A waveguide of width 4 with two bulges

x | 0 | 4 | 7 | 10 | 13 | 19 | 23 | 25 | 28 | 34
ceiling | 4 | 3 | 4 | 4 | 6 | 5 | 5 | 4 | 5 | 4
floor | 0 | 0 | 0 | 0 | 0 | 0 | 0 | 0 | 0 | 0

Two hard walls run straight between these heights, and level beyond them. Bound the eigenvalues λₙ of −∇² below the continuum.

Bounds are rounded outwards (lower ones down, upper ones up), and all levels with the potential V are rounded down. Gaps and percentages come from the printed numbers.

The continuum's edge is π²/16 = 0.6168503. A cross-section of width w costs at least V = π²/w², so the lowest level of −f″ + Vf is a lower bound. Trial states f(x) times the local transverse ground state instead see W = V + (π²(a² + ab + b²)/3 + (a − b)²/4)/w², where a and b are the floor's and ceiling's slopes. So every level of −f″ + Wf is an upper bound (Born–Huang).

x | w | a, b | Ww²
0 to 4 | 4 to 3 | 0, −1/4 | 49π²/48 + 1/64 = 10.09
4 to 7 | 3 to 4 | 0, 1/3 | 28π²/27 + 1/36 = 10.26
7 to 10 | 4 | 0, 0 | π² = 9.870
10 to 13 | 4 to 6 | 0, 2/3 | 31π²/27 + 1/9 = 11.44
13 to 19 | 6 to 5 | 0, −1/6 | 109π²/108 + 1/144 = 9.968
19 to 23 | 5 | 0, 0 | π² = 9.870
23 to 25 | 5 to 4 | 0, −1/2 | 13π²/12 + 1/16 = 10.75
25 to 28 | 4 to 5 | 0, 1/3 | 28π²/27 + 1/36 = 10.26
28 to 34 | 5 to 4 | 0, −1/6 | 109π²/108 + 1/144 = 9.968

At the energy edge − κ², the solution that decays on the left starts with f′/f = κ. By Sturm, a level lies lower exactly if f has a node or ends with f′/f < −κ. In unit steps, integrate with each step's least V at κ = 0.51, and with its largest W at κ = 0.46. The integration carries unrounded values.

to x | w there | least V | f′/f | largest W | f′/f
1 | 15/4 | 0.617 | 0.510 | 0.718 | 0.524
2 | 7/2 | 0.702 | 0.562 | 0.824 | 0.611
3 | 13/4 | 0.806 | 0.640 | 0.955 | 0.710
4 | 3 | 0.934 | 0.732 | 1.121 | 0.819
5 | 10/3 | 0.888 | 0.730 | 1.140 | 0.850
6 | 11/3 | 0.734 | 0.646 | 0.924 | 0.749
7 | 4 | 0.617 | 0.555 | 0.763 | 0.640
8 | 4 | 0.617 | 0.526 | 0.617 | 0.524
9 | 4 | 0.617 | 0.516 | 0.617 | 0.485
10 | 4 | 0.617 | 0.512 | 0.617 | 0.470
11 | 14/3 | 0.453 | 0.405 | 0.715 | 0.527
12 | 16/3 | 0.347 | 0.281 | 0.525 | 0.426
13 | 6 | 0.274 | 0.152 | 0.402 | 0.297
14 | 35/6 | 0.274 | 0.058 | 0.293 | 0.138
15 | 17/3 | 0.290 | −0.010 | 0.310 | 0.035
16 | 11/2 | 0.307 | −0.060 | 0.330 | −0.042
17 | 16/3 | 0.326 | −0.097 | 0.350 | −0.102
18 | 31/6 | 0.347 | −0.119 | 0.373 | −0.149
19 | 5 | 0.370 | −0.120 | 0.399 | −0.183
20 | 5 | 0.395 | −0.093 | 0.395 | −0.237
21 | 5 | 0.395 | −0.061 | 0.395 | −0.325
22 | 5 | 0.395 | −0.025 | 0.395 | −0.498
23 | 5 | 0.395 | 0.013 | 0.395 | −1.017
24 | 9/2 | 0.395 | 0.049 | 0.531 | −37.7
25 | 4 | 0.487 | 0.167 | 0.672 | node
26 | 13/3 | 0.526 | 0.282 | 0.641 | –
27 | 14/3 | 0.453 | 0.295 | 0.547 | –
28 | 5 | 0.395 | 0.258 | 0.471 | –
29 | 29/6 | 0.395 | 0.235 | 0.427 | –
30 | 14/3 | 0.422 | 0.244 | 0.458 | –
31 | 9/2 | 0.453 | 0.273 | 0.492 | –
32 | 13/3 | 0.487 | 0.315 | 0.531 | –
33 | 25/6 | 0.526 | 0.366 | 0.574 | –
34 | 4 | 0.568 | 0.420 | 0.623 | –

The first ends above −0.51 with no node, so no level is below 0.3567. The second has a node, so λ₁ ≤ 0.4053. These and finer steps give these levels, where with V only the first is a bound:

step | levels with V | with W
1 | 0.3622, 0.4569, 0.5130, 0.6036 | 0.4015, 0.5172, 0.5609
1/4 | 0.3725, 0.4727, 0.5258 | 0.3903, 0.4995, 0.5455
1/32 | 0.3756, 0.4774, 0.5299 | 0.3871, 0.4946, 0.5413

Cutting off a lead 1.5 widths down with a Robin wall of coefficient κ leaves a tail that costs at least its threshold minus κ². So λₙ is at least the smaller of that and the cut region's n-th level, which finite elements bound by Lehmann–Goerisch. The same functions, with tails that decay at the rate κ, give upper bounds. Binding is the edge minus the upper bound.

n | κ | lower | upper | binding/edge | gap/binding
1 | 0.4827 | 0.383756 | 0.383757 | 37.8% | 0.00043%
2 | 0.3578 | 0.488757 | 0.488761 | 20.8% | 0.0031%
3 | 0.2816 | 0.537487 | 0.537488 | 12.9% | 0.0013%

Neumann cuts at x = 0 and 34 leave level 4 at or above 0.6380, so exactly three levels lie below the edge. Of the binding energies of the first three, in steps of 1/32, V gives 103%, 109% and 110%, and W gives 99%, 95% and 95%.